Conditions for an energy difference from 2-RDM bounds: 4 electrons in 7 orbitals of BeC²⁺ at 4.10 Å

BeC²⁺, with its nuclei 4.10 Å apart along z. We keep 4 electrons in 7 localized ROHF/cc-pVDZ orbitals of the triplet, and freeze the other 4. Filled in the mean field: 1 = s(C). Half filled: 2 = s(Be), 3 = px(C). Empty: 4 = pz(Be), 5 = py(C), 6 = px(Be), 7 = pz(C).

H = Σ h_pq E_pq + ½ Σ (pq|rs)(E_pq E_rs − δ_qr E_ps), where E_pq = a_p†a_q + b_p†b_q, and a and b annihilate up and down electrons. Our bounds are for this finite model, defined by these rounded integrals, with h_pq = h_qp, (pq|rs) = (qp|rs) = (rs|pq) and all others zero. All energies are in millihartree.
h11 = −2576, h22 = −1211, h33 = −2261, h44 = −1027, h55 = −2208, h66 = −1014, h77 = −2214, h12 = 9, h14 = 14, h17 = 21, h24 = −69, h27 = 59, h36 = 5, h47 = 3
(11|11) = 611, (11|22) = 139, (11|33) = 614, (11|44) = 128, (11|55) = 587, (11|66) = 126, (11|77) = 587, (22|22) = 395, (22|33) = 137, (22|44) = 356, (22|55) = 136, (22|66) = 360, (22|77) = 142, (33|33) = 666, (33|44) = 127, (33|55) = 571, (33|66) = 124, (33|77) = 571, (44|44) = 373, (44|55) = 126, (44|66) = 328, (44|77) = 131, (55|55) = 610, (55|66) = 124, (55|77) = 548, (66|66) = 365, (66|77) = 128, (77|77) = 610
(13|13) = 128, (15|15) = 121, (17|17) = 121, (24|24) = 72, (26|26) = 74, (27|27) = 2, (35|35) = 33, (37|37) = 33, (46|46) = 21, (57|57) = 31
(11|12) = −6, (11|14) = −8, (11|17) = −5, (11|24) = 23, (11|27) = −22, (11|36) = −3, (11|47) = 4, (22|12) = 2, (22|14) = 2, (22|17) = −16, (22|24) = 21, (22|27) = 16, (22|36) = 1, (22|47) = 3, (33|12) = −6, (33|14) = −9, (33|24) = 23, (33|27) = −22, (33|36) = −4, (33|47) = 4, (44|12) = 2, (44|14) = 1, (44|17) = −15, (44|24) = −21, (44|27) = 13, (44|36) = 1, (44|47) = 1, (55|12) = −6, (55|14) = −8, (55|17) = 1, (55|24) = 22, (55|27) = −21, (55|36) = −3, (55|47) = 4, (66|12) = 2, (66|14) = 1, (66|17) = −13, (66|24) = −4, (66|27) = 15, (66|36) = 1, (66|47) = 2, (77|12) = −5, (77|14) = −7, (77|17) = 4, (77|24) = 24, (77|27) = −23, (77|36) = −3, (77|47) = 4
(12|17) = −6, (12|24) = 1, (13|16) = −1, (13|23) = −2, (13|26) = 3, (13|34) = −3, (13|37) = 1, (13|46) = 1, (14|17) = 1, (14|24) = 1, (15|25) = −2, (15|45) = −2, (15|57) = 2, (17|24) = −5, (17|27) = −2, (17|47) = −1, (23|37) = −2, (24|27) = 1, (24|47) = 3, (25|57) = −2, (26|37) = −1, (26|46) = −9, (26|67) = 5

Let Δ be the energy of the lowest singlet with 4 electrons less that of the lowest triplet with 4, which is a spin gap within these orbitals. The difference of two lower bounds only estimates Δ. A rigorous window takes each lower bound against the other state's upper bound, so its width is the sum of the two gaps. Which conditions narrow it? The variational 2-RDM (two-electron reduced density matrix) lower bound, or bootstrap, is a semidefinite program. Its unknowns are the one- and two-body moments (expectation values), and it minimizes ⟨H⟩ under conditions that the true state meets. The moments that it finds, the minimizer, need not be those of any state. They can be taken real, and averaged over spin rotations and the changes of orbitals' signs that leave H unchanged. For an open shell, averaging over rotations makes the program smaller but the bound weaker. We start with the sum rules ⟨N⟩ = 4, ⟨E_pq N⟩ = 4⟨E_pq⟩ and ⟨S²⟩ = 2 for the triplet, or ⟨N⟩ = 4, ⟨E_pq N⟩ = 4⟨E_pq⟩ and ⟨S²⟩ = 0 for the singlet, and with ⟨O†O⟩ ≥ 0 for every O that removes two electrons (the P condition), adds two (Q) or moves one (G). At each step we try further conditions, going on to larger ones, up to a limit, if none gains much. We shortlist them by their results, and from that list keep for both states the cheapest that narrows the window at least three quarters as much as the best. Where a cost differs between the states we give the larger.

For orbital 1, say, α1 = a1†a1, β1 = b1†b1, α1′ = 1 − α1, n1 = E11, m1 = 2 − n1, q1 = n1 − 1, S1 is its spin, and z1 and s1 project on zero and single occupation. Numbers are computed in floating point unless they are called proved. Proved bounds are rounded outwards. Unproved energies and gains can be off by 1 in their last digit, as we round them so that they add up. Working uses the printed numbers, an expectation value given without working uses the unrounded moments, and a 0 may be a small number rounded.

The upper bounds come from trial states. Their main configurations are given as the number of electrons in each orbital, with their weights rounded down.
With 4 electrons, the lowest triplet eigenvector is at −6534.626, with 2110000 95.6%, 0110002 2.1%, 0110200 2.1%.
With 4 electrons, the lowest singlet eigenvector is at −6535.473, with 2100001 94.2%, 0120001 2.3%, 0100201 2.0%, 2200000 1.1%, 2101000 0.04%, 0220000 0.02%.
They put Δ at −0.847.

Step 1. P, Q and G leave gaps of 16.007 and 7.921. So the difference of the two lower bounds has an error of +8.086, and the window on Δ has width 23.928.

We look at the triplet. We show a few of the moments, rounded, in units of 10⁻³. We mostly pick ones that differ a lot from the trial state's, or that a test below depends on.
moment | meaning | trial state | minimizer
q3 | excess electrons in px(C) | 0 | −430
s3 | px(C) singly occupied | 1000 | 544
z1 | s(C) empty | 43 | 83
m1q2 | holes in s(C) times excess electrons in s(Be) | 0 | −50
S1·S3 | spin correlation of s(C) and px(C) | 0 | 33
E21² | a pair from s(C) to s(Be) | 0 | 1
E31² | a pair from s(C) to px(C) | 0 | −218
Against the trial state, the minimizer changes the terms of H that move no electrons by +14.41. Among the others, it saves most on moving a pair from s(C) to px(C) (−27.96).

To find the numbered tests, we scan thousands of simple inequalities at the minimizer, and pick a few that it breaks, favouring short ones with a large estimated gain.

(1) An orbital that is empty or doubly occupied acts as a spin ½ (Anderson's pseudospin), which adding a pair flips. W = ¼[(n1 − 1)(n2 − 1) + (E12² + E21²)] is a product of the pseudospins of s(C) and s(Be). It is ¼ or −¾ if neither is singly occupied, and otherwise 0. So W ≤ ¼(1 − s2).
⟨¼(1 − s2) − W⟩ = ⟨¼ − ¼ q2 − ¼ s2 + ¼ m1q2 − ½ E21²⟩ = 250 − ¼(−7) − ¼(989) + ¼(−50) − ½(1) = −8.5, which is impossible. The trial state gives 0.1.

(2) X = β1′ + β3 − α1′ takes integer values, so X(X − 1) ≥ 0.
⟨½X(X − 1)⟩ = ⟨α1′ − α1′β1′ − α1′β3 + β1′β3⟩ = 86 − 83 − 62 + 40 = −19, which is impossible. The trial state gives 0.1.

We look at the singlet. The unit is now 10⁻⁴.
moment | meaning | trial state | minimizer
s7 | pz(C) singly occupied | 9873 | 4986
z1 | s(C) empty | 451 | 622
S1·S2 | spin correlation of s(C) and s(Be) | −1 | −439
S2·S3 | spin correlation of s(Be) and px(C) | 0 | −3204
E71² | a pair from s(C) to pz(C) | −9 | −1642
Against the trial state, the minimizer changes the terms of H that move no electrons by +1.79. Among the others, it saves most on moving a pair from s(C) to pz(C) (−19.75).

(3) The spin of s(C) can't pair fully with s(Be) and px(Be) at once. They have spin j ≤ 1, and its product with a spin ½ is at least −(j + 1)/2. So S1·(S2 + S6) ≥ −s1.
⟨s1 + S1·S2 + S1·S6⟩ = 36 + (−439) + 0 = −403, which is impossible. The trial state gives 1.7.

Erdahl's T2 condition is ⟨O†O + OO†⟩ ≥ 0 for any sum O of products of a creator followed by two annihilators. The three-body terms cancel. T2′ extends T2 by letting each of its two squares add its own single annihilators, on any of the same orbitals, to O. Braces limit O to some orbitals. Three sets in braces give the orbitals for each of O's three factors. Doublet or quartet limits O to that spin. We can ask that a few orbitals have a positive reduced density matrix, with only the electron numbers and spins that the other orbitals can complete. Its higher moments are new unknowns, shared with any other condition on those orbitals.
A condition's cost is its number of Lagrange multipliers: one for an equation or inequality, and r(r + 1)/2 for each spin block with r rows, which makes 3724 for P, Q and G. Its gain is the rise in the bound when we add it and solve again.
To search for good orbitals for a type of condition, we estimate the gains of many choices for one state, solve with up to three of the most promising, and list the best for that state. Other candidates may just take the orbitals of a numbered test. In all we solve with 13 conditions, and list 8.
condition | cost | triplet's gain | singlet's gain | error | width
(2) alone | 1 | 0.884 | 0.689 | +7.891 | 22.355
(3) alone | 1 | 0.000 | 4.676 | +12.762 | 19.252
density matrix of {1,2} | 15 | 1.158 | 4.713 | +11.641 | 18.057
T2 on {1}†{1}{3,5,7} | 27 | 10.150 | 4.676 | +2.612 | 9.102
(1) for every choice of orbitals | 42 | 0.969 | 0.077 | +7.194 | 22.882
(2) for every choice of orbitals | 42 | 4.595 | 3.943 | +7.434 | 15.390
quartet T2 on {1,2,3} | 45 | 0.000 | 4.802 | +12.888 | 19.126
T2′ on {1}†{1,7}{1,3,5} | 205 | 10.450 | 4.759 | +2.395 | 8.719
We keep T2 on {1}†{1}{3,5,7}, and the gaps become 5.857 and 3.245.

Step 2. The triplet has the larger gap.
moment | meaning | trial state | minimizer
q3 | excess electrons in px(C) | 0 | −4453
s3 | px(C) singly occupied | 9999 | 5376
z1 | s(C) empty | 435 | 594
S1·S3 | spin correlation of s(C) and px(C) | 0 | 37
E31² | a pair from s(C) to px(C) | 0 | −1765

T1 is like T2, but for products of three annihilators. The negative eigenvalues of the whole T1 matrix, over spin orbitals, add up to −1908 in those units, with most weight on products of the orbitals 227 (17%), 135 (16%), 157 (14%) and 177 (10%). Those of T2 add up to −5613, led by 1†17 (16%), 1†12 (14%), 1†13 (12%) and 1†22 (8%).

(4) The spin of px(C) can couple to s(C) only while that holds one electron, and S1·S3 is −¾ in a singlet and ¼ in a triplet. So S1·S3 ≤ ¼ s1.
⟨¼ s1 − S1·S3⟩ = ¼(99) − 37 = −12.25, which is impossible. The trial state gives 0.5.

(5) X = α3 + β3 + β5 − α1′ takes integer values, so X(X − 1) ≥ 0.
⟨½X(X − 1)⟩ = ⟨α1′ − α1′α3 − α1′β3 − α1′β5 + α3β3 + α3β5 + β3β5⟩ = 643 − 308 − 333 − 335 + 85 + 48 + 96 = −104, which is impossible. The trial state gives 0.2.

We solve with 17 conditions, and list 9.
condition | cost | triplet's gain | singlet's gain | error | width
(4) alone | 1 | 0.234 | 0.016 | +2.394 | 8.852
T2 on {1}†{1,7}{1,2,7} | 42 | 0.748 | 0.570 | +2.434 | 7.784
(4) for every choice of orbitals | 42 | 0.469 | 0.057 | +2.200 | 8.576
quartet T2 on {1,2,7} | 45 | 0.180 | 0.620 | +3.052 | 8.302
quartet T1 on {1,2,3,4,5} | 55 | 0.000 | 0.000 | +2.612 | 9.102
density matrix of {1,3,5} | 91 | 1.531 | 0.070 | +1.151 | 7.501
density matrix of {1,2,7} | 91 | 1.537 | 0.826 | +1.901 | 6.739
(5) for every choice of orbitals | 105 | 0.186 | 0.090 | +2.516 | 8.826
quartet T2 on {1,2,7}†{1,3,7}{2,3,7} | 171 | 0.180 | 0.652 | +3.084 | 8.270
We keep the density matrix of {1,2,7}, and the gaps become 4.320 and 2.419.

Step 3. The triplet has the larger gap.
moment | meaning | trial state | minimizer
q3 | excess electrons in px(C) | 0 | −3034
s3 | px(C) singly occupied | 9999 | 6887
q3n7 | excess electrons in px(C) times electrons in pz(C) | 0 | −1553
E31² | a pair from s(C) to px(C) | 0 | −1201
E31E23 | electrons from s(C) to px(C) and from px(C) to s(Be) | −13 | 641

(6) This tests the amplitude for moving an electron from s(C) to s(Be) with the T2 operators u = b1†a1b3, v = a2†a1a3 and w = b2†a1b3, writing (u,v) for ⟨u†v + vu†⟩.
(u,u) = ⟨α1β1′β3 + α1′β1β3′⟩ = ⟨α1′ − α1′β1′ − α1′β3 + β1′β3⟩ = 568 − 566 − 341 + 340 = 1
(v,v) = ⟨α1α2′α3 + α1′α2α3′⟩ = ⟨α3 + α1′α2 − α1′α3 − α2α3⟩ = 3483 + 267 − 340 − 2184 = 1226
(w,w) = ⟨α1β2′β3 + α1′β2β3′⟩ = ⟨β3 + α1′β2 − α1′β3 − β2β3⟩ = 3483 + 267 − 341 − 2184 = 1225
(u,v) = ⟨a2†b3†b1a3⟩ = 175
(u,w) = ⟨b2†b1α1′ − b2†b1β3⟩ = 14 − (−145) = 159
(v,w) = ⟨a2†b3†b2a3⟩ = −868
For O = 4u − v − w, (O,O) = 16(1) + 1226 + 1225 − 8(175) − 8(159) + 2(−868) = −1941, which is impossible. The trial state gives 16.1.

(7) X = α3 + β5 + β7 − α1′ takes integer values, so X(X − 1) ≥ 0.
⟨½X(X − 1)⟩ = ⟨α1′ − α1′α3 − α1′β5 − α1′β7 + α3β5 + α3β7 + β5β7⟩ = 568 − 340 − 245 − 268 + 105 + 99 + 4 = −77, which is impossible. The trial state gives 0.9.

We solve with 12 conditions, and list 8.
condition | cost | triplet's gain | singlet's gain | error | width
(7) alone | 1 | 0.088 | 0.084 | +1.897 | 6.567
T2 on {1,2}†{1}{3} | 13 | 0.204 | 0.014 | +1.711 | 6.521
quartet T2 on {1,2,3} | 45 | 0.024 | 0.082 | +1.959 | 6.633
quartet T2 on {2,3,5} | 45 | 0.000 | 0.197 | +2.098 | 6.542
T2 on {1,2,4,7}†{1}{3} | 46 | 0.358 | 0.047 | +1.590 | 6.334
T2′ on {1,2}†{1}{3} | 58 | 0.204 | 0.014 | +1.711 | 6.521
density matrix of {1,3,7} | 91 | 1.218 | 0.140 | +0.823 | 5.381
density matrix of {1,2,3} | 91 | 0.654 | 0.099 | +1.346 | 5.986
We keep the density matrix of {1,3,7}, and the gaps become 3.102 and 2.279.

Step 4. The triplet has the larger gap.
moment | meaning | trial state | minimizer
q3 | excess electrons in px(C) | 0 | −1997
s3 | px(C) singly occupied | 9999 | 7870
z1 | s(C) empty | 435 | 531
S2·S5 | spin correlation of s(Be) and py(C) | 0 | 484
E31² | a pair from s(C) to px(C) | 0 | −727

(8) This tests the amplitude for moving an electron from s(C) to s(Be) with the T2 operators u = b1†a1b3, v = b1†b2a3 and w = b2†a1b3.
(u,u) = ⟨α1β1′β3 + α1′β1β3′⟩ = ⟨α1′ − α1′β1′ − α1′β3 + β1′β3⟩ = 1
(v,v) = ⟨β1′β2α3 + β1β2′α3′⟩ = ⟨1 − β1′ − β2 − α3 + β1′β2 + β1′α3 + β2α3⟩ = 2429
(w,w) = ⟨α1β2′β3 + α1′β2β3′⟩ = ⟨β3 + α1′β2 − α1′β3 − β2β3⟩ = 1404
(u,v) = ⟨−a3†b2†b3a1⟩ = −136
(u,w) = ⟨b2†b1α1′ − b2†b1β3⟩ = 107
(v,w) = 0
For O = 19u + v − w, (O,O) = 361(1) + 2429 + 1404 + 38(−136) − 38(107) − 2(0) = −5040, which is impossible. The trial state gives 3688.

(9) The spin of s(Be) can couple to py(C) only while that holds one electron. So S2·S5 ≤ ¼ s5.
⟨¼ s5 − S2·S5⟩ = ¼(1628) − 484 = −77, which is impossible. The trial state gives 0.

We solve with 38 conditions, and list 11. From a long list like this one we also drop some at random, but never the best of all for that state.
condition | cost | triplet's gain | singlet's gain | error | width
density matrix of {2,5} | 15 | 0.036 | 0.118 | +0.905 | 5.227
(9) for every choice of orbitals | 42 | 0.038 | 0.063 | +0.848 | 5.280
quartet T2 on {3,5}†{2,5,7}{3,5,7} | 78 | 0.000 | 0.384 | +1.207 | 4.997
T2′ on {2,3} | 81 | 0.001 | 0.123 | +0.945 | 5.257
density matrix of {1,2,3} | 91 | 0.209 | 0.144 | +0.758 | 5.028
quartet T2 on {1,3,7}†{1,3,4,7}{2,3,4,7} | 465 | 0.068 | 0.342 | +1.097 | 4.971
density matrix of {1,2,3,4} | 507 | 0.365 | 0.212 | +0.670 | 4.804
T2 on {1,2,3,4,7}†{1}{2,3,7} | 585 | 0.416 | 0.091 | +0.498 | 4.874
T1 on {2,3,7}{2,3,7}{1,3,4,5} | 616 | 0.151 | 0.022 | +0.694 | 5.208
density matrices of {1,2,3,4} and {1,2,3,7} | 1014 | 0.526 | 0.392 | +0.689 | 4.463
T2′ on {1,2,3,4,7}†{1}{2,3,4,7} | 1485 | 0.442 | 0.130 | +0.511 | 4.809
We keep the density matrices of {1,2,3,4} and {1,2,3,7}, and the gaps become 2.576 and 1.887.

Step 5. The triplet has the larger gap.
moment | meaning | trial state | minimizer
q3 | excess electrons in px(C) | 0 | −1432
s3 | px(C) singly occupied | 9999 | 8473
z1 | s(C) empty | 435 | 517
q3n5 | excess electrons in px(C) times electrons in py(C) | 0 | −1163
E31² | a pair from s(C) to px(C) | 0 | −518

(10) X = α3 + β5 + α7 − α1′ takes integer values, so X(X − 1) ≥ 0.
⟨½X(X − 1)⟩ = ⟨α1′ − α1′α3 − α1′β5 − α1′α7 + α3β5 + α3α7 + β5α7⟩ = 518 − 255 − 253 − 269 + 76 + 115 + 21 = −47, which is impossible. The trial state gives 0.4.

(11) This tests the amplitude for moving an electron from s(C) to s(Be) with the T2 operators u = b1†a1b5, v = a2†a1a5 and w = b2†a1b5.
(u,u) = ⟨α1β1′β5 + α1′β1β5′⟩ = ⟨α1′ − α1′β1′ − α1′β5 + β1′β5⟩ = 518 − 517 − 253 + 253 = 1
(v,v) = ⟨α1α2′α5 + α1′α2α5′⟩ = ⟨α5 + α1′α2 − α1′α5 − α2α5⟩ = 810 + 252 − 253 − 461 = 348
(w,w) = ⟨α1β2′β5 + α1′β2β5′⟩ = ⟨β5 + α1′β2 − α1′β5 − β2β5⟩ = 810 + 252 − 253 − 461 = 348
(u,v) = ⟨a2†b5†b1a5⟩ = 32
(u,w) = ⟨b2†b1α1′ − b2†b1β5⟩ = 9 − (−11) = 20
(v,w) = ⟨a2†b5†b2a5⟩ = −123
For O = 11u − v − w, (O,O) = 121(1) + 348 + 348 − 22(32) − 22(20) + 2(−123) = −573, which is impossible. The trial state gives 272.

We solve with 10 conditions, and list 7.
condition | cost | triplet's gain | singlet's gain | error | width
density matrix of {1,2,5} | 91 | 0.115 | 0.810 | +1.384 | 3.538
T2 on {1,2,4}†{1}{1,2,4,5,7} | 456 | 0.141 | 0.046 | +0.594 | 4.276
density matrix of {1,3,5,7} | 507 | 2.340 | 1.694 | +0.043 | 0.429
density matrix of {2,3,5,6} | 507 | 0.012 | 0.240 | +0.917 | 4.211
quartet T1 | 630 | 0.000 | 0.000 | +0.689 | 4.463
quartet T2 on {1,2,5,7}†{1,4,5,7}{2,4,5,7} | 820 | 0.046 | 0.236 | +0.879 | 4.181
quartet T2 on {1,2,3,4,5,7} | 4095 | 0.052 | 0.380 | +1.017 | 4.031
We keep the density matrix of {1,3,5,7}, and the gaps become 0.236 and 0.193.

For comparison, P, Q and G would leave 13.489 and 4.635 with all of T1 at a cost of 6958, or 3.506 and 0.014 with all of T2′ at a cost of 74781.

For the member of the multiplet with Sz = S, which S₊ annihilates, instead of the average over rotations, P, Q and G alone would cost 10675 and leave an energy gap of 0.079 for the triplet.

For the conditions that we kept, the Lagrange multipliers write H as a constant plus terms with nonnegative expectation values (a sum-of-squares certificate, too long to print). Rounding them and the trial states, checking in exact arithmetic and rounding the result outwards proves −6534.862 ≤ E(triplet) ≤ −6534.625 and −6535.667 ≤ E(singlet) ≤ −6535.473.
So −1.042 ≤ Δ ≤ −0.611.